Building the Kantorovich potential of three electrons on 6 sites of a square lattice

A finite lattice model has three electrons, at most one per site. The sites are A (1,0), B (2,0), C (0,1), D (1,1), E (2,1), F (2,2):

    A B
  C D E
      F

The gate-screened pair energy 100(1/r − 1/√(r² + 4)) is rounded to w = 55, 30, 15, 11 at squared distances r² = 1, 2, 4, 5. The mean occupations are ρ = A 0.5, B 0.5, C 0.3, D 0.8, E 0.6, F 0.3. A plan is a mixture of configurations (lists of occupied sites) with these means, and V is the least mean repulsion of any plan. No quantum state with these occupations has less.

The pair energies are
   B  C  D  E  F
A 55 30 55 30 11
B    11 30 55 15
C       55 15 11
D          55 30
E             55

Given any potential u on the sites, call a configuration's repulsion minus its sum of u its net energy. If c is the lowest of the 20 net energies, averaging gives V ≥ c + Σ u_i ρ_i. Start from the Hartree potential Σ_{j≠i} w_ij ρ_j, rounded: u = A 102, B 92, C 77, D 101, E 108, F 73. The lowest is ACE, with c = 75 − 102 − 77 − 108 = −212, so V ≥ −212 + 287.6 = 75.6.

If every lowest configuration has at most k electrons in a set S, but ρ(S) > k, raising u on S by δ gains δ(ρ(S) − k), until a fuller configuration ties. Each step scans many sets for an S with a large gain. It lists the configurations that are lowest, then one that ties with them soonest and its present net energy.
1. S = D has ρ = 0.8 but gets none from ACE. BDF has 1 there, at 75 − 92 − 101 − 73 = −191, so δ = 21. Now u = (102, 92, 77, 122, 108, 73), c = −212, V ≥ 92.4.
2. S = DE has ρ = 1.4 but gets 1 from ACE, BDF. ADE has 2 there, at 140 − 102 − 122 − 108 = −192, so δ = 20. Now u = (102, 92, 77, 142, 128, 73), c = −232, V ≥ 100.4.
3. S = BCDE has ρ = 2.2 but gets 2 from ACE, ADE, BDF. BDE has 3 there, at 140 − 92 − 142 − 128 = −222, so δ = 10. Now u = (102, 102, 87, 152, 138, 73), c = −252, V ≥ 102.4.
4. S = ABCD has ρ = 2.1 but gets 2 from ACE, ADE, BDE, BDF, CDE. BCD has 3 there, at 96 − 102 − 87 − 152 = −245, so δ = 7. Now u = (109, 109, 94, 159, 138, 73), c = −266, V ≥ 103.1.

The lowest configurations can now be mixed into ρ, and such a plan attains the bound:
probability | configuration | repulsion | sum of u
0.3 | ADE | 55 + 30 + 55 = 140 | 406
0.3 | BDF | 30 + 15 + 30 = 75 | 341
0.2 | ACE | 30 + 30 + 15 = 75 | 341
0.1 | BCD | 11 + 30 + 55 = 96 | 362
0.1 | BDE | 30 + 55 + 55 = 140 | 406
Hence V = 0.3·140 + 0.3·75 + 0.2·75 + 0.1·96 + 0.1·140 = 103.1, which is 40.59 below the mean field, Σ_{i<j} w_ij ρ_i ρ_j = 143.69. Relative to that 40.59, the gap was 68% initially, 26% after step 1, 6.7% after step 2 and 1.7% after step 3.

A state with this density exceeds V by its mean net energy above c. The next configurations are BCE (6 above), ADF (21 above), BCF (27 above), ABD (29 above), CDF (36 above) and DEF (36 above). So any state with this density, quantum or classical, whose repulsion is at most 103.7 has at least 90% of its probability on the six lowest ones.